A lower bound from overlapping impurity models for an 11-site piece of the triangular lattice in the Hubbard model

The sites, with one orbital each, lie on a triangular grid:

   1       2
 3   4   5   6
   7   8       9
    10  11

The 17 nearest-neighbour bonds are 3–4–5–6, 7–8, 10–11, 1–3, 1–4, 2–5, 2–6, 3–7, 4–7, 4–8, 5–8, 6–9, 7–10, 8–10 and 8–11. The Hamiltonian is H = −t Σ hᵢⱼ + U Σ nᵢ↑nᵢ↓, where hᵢⱼ = Σσ (c†ᵢσ cⱼσ + h.c.) hops along a bond. Here t = −1 and U = 3, so energies are in units of |t|.

We bound E₀, the lowest energy of this finite lattice model with 11 electrons, by writing H as small impurity models plus free electrons.

Bounds are rounded outwards (lower ones down, upper ones up). Gaps and their percentages come from the printed numbers.

The one-electron levels are −2.110, −1.732, −1.599, −1.347, −1, −0.185, 0, 0.461, 1.732, 2.111 and 3.670, so 11 free electrons leave an open shell, with one in the orbital at −0.185. The best determinant found gives −7.909 and a Lanczos vector of spin 1/2 over 213,444 determinants gives E₀ ≤ −9.012. The difference, 1.103, serves as the correlation energy.

Let P be the spin-summed density matrix of free electrons at a temperature τ. For τ = 0.7, the best of seven tried for single sites, the chemical potential is −0.26 and the occupations, each rounded from its full value, are 1.87, 1.78, 1.74, 1.65, 1.48, 0.95, 0.82, 0.53, 0.11, 0.07 and 0.01. In P, site i is tied to just one other orbital, its bath fᵢ ∝ Σ Pᵢⱼcⱼ over j ≠ i. Since 3n↑n↓ = 1.5(n − 1)² + 1.5(n − 1), we take from H, for each site, the two-orbital piece 1.5(nᵢ − 1)² − vΣσ(c†ᵢσfᵢσ + h.c.) + a(nᵢ − 1) + b(Σσ f†ᵢσfᵢσ − 1), with fᵢ normalized. What remains has no interaction, and the lowest energies of all the parts add up to a lower bound, although the fᵢ overlap. A piece's lowest energy is taken over all electron numbers. Below, fᵢ is row i of 100P, rounded and without its smallest entries, for the first of the equivalent sites; v, a and b are tuned; and the slack is the piece's mean in the symmetry-averaged trial state less its bound.

sites | fᵢ ∝ | v | a | b | energy ≥ | slack
1, 11 | −45c₃ − 39c₄ + 10c₇ + 10c₈ + 6c₁₀ + 4c₅ − 3c₁₁ | 0.47 | 0.45 | 0.31 | −0.4567 | 0.102
2 | −44c₆ − 42c₅ + 8c₉ + 6c₄ + 6c₈ + 3c₇ | 0.53 | 0.55 | 0.36 | −0.5523 | 0.223
3, 10 | −45c₁ − 38c₇ − 36c₄ + 12c₈ + 11c₅ + 6c₁₁ + 5c₁₀ | 0.58 | 0.3 | 0.42 | −0.6329 | 0.125
4, 8 | −39c₁ − 37c₅ − 36c₃ − 33c₈ − 29c₇ + 12c₁₀ + 10c₁₁ + 6c₂ + 5c₆ + 3c₉ | 0.71 | 0.23 | 0.65 | −0.8841 | 0.147
5 | −42c₂ − 37c₄ − 37c₆ − 37c₈ + 11c₃ + 11c₁₀ + 9c₇ + 7c₉ + 4c₁ + 4c₁₁ | 0.77 | 0.12 | 0.27 | −0.9655 | 0.123
6 | −51c₉ − 44c₂ − 37c₅ + 5c₄ + 5c₈ + 3c₇ | 0.69 | 0.57 | 0.46 | −0.8220 | 0.093
7 | −38c₃ − 38c₁₀ − 29c₄ − 29c₈ + 10c₁ + 10c₁₁ + 9c₅ + 3c₂ + 3c₆ | 0.59 | 0.49 | 0.44 | −0.6498 | 0.143
9 | −51c₆ + 8c₂ + 7c₅ + 3c₄ + 3c₈ | 0.42 | 0.66 | 0.01 | −0.4162 | 0.134

The 11 pieces add up to at least −7.3532. H's one-body matrix less theirs has eigenvalues e = −1.6096, −1.2588, −1.0947, −0.9018, −0.7930, −0.7890, −0.7860, −0.7798, −0.7334, −0.5145 and 0.6106, and the remainder is Σ e(n − 1) over those orbitals. With 11 electrons Σ e(n − 1) is at least −3.455, so E₀ ≥ −3.455 − 7.3532 = −10.8082. The 11 pieces' slacks add up to 1.464, which is 82% of the 1.7962 between this and the upper bound.

With P unrounded, τ sets how far the baths reach. A piece can also be a bond with its baths (orthogonalized to it and each other), any one-body terms and tuned shares of U. Each bound is found and verified in about 0.2 s for sites and 1.1 s for bonds, and gaps are shares of the correlation energy.

τ | neighbours' share of Σ Pᵢⱼ², i ≠ j | E₀ ≥ from 11 sites | gap | E₀ ≥ from 17 bonds | gap
0.1 | 83% | −11.029 | 183% | −9.944 | 84%
0.2 | 85% | −11.050 | 185% | −9.938 | 84%
0.3 | 87% | −10.998 | 180% | −9.945 | 85%
0.5 | 92% | −10.831 | 165% | −9.944 | 84%
0.7 | 95% | −10.782 | 160% | −9.932 | 83%
1 | 97% | −10.808 | 163% | −9.911 | 82%
2 | 99.6% | −10.845 | 166% | −9.924 | 83%

Without baths, the bounds and gaps are −15.432 (582%) for sites, −14.091 (460%) for bonds, −11.466 (222%) for triples and −10.333 (120%) for connected sets of four. At best, −9.911 ≤ E₀ ≤ −9.012. At other U, the best of those temperatures give:

U | best determinant | E₀ ≤ | τ | E₀ ≥ from sites | gap | τ | E₀ ≥ from bonds | gap
0.5 | −14.3739 | −14.4116 | 0.2 | −14.6625 | 666% | 0.1 | −14.4823 | 188%
1 | −13.001 | −13.153 | 0.2 | −13.687 | 351% | 0.1 | −13.359 | 136%
2 | −10.317 | −10.910 | 1 | −12.162 | 211% | 0.2 | −11.466 | 94%
4 | −5.910 | −7.440 | 0.7 | −9.621 | 143% | 2 | −8.581 | 75%
8 | −3.182 | −4.136 | 2 | −6.674 | 266% | 2 | −5.365 | 129%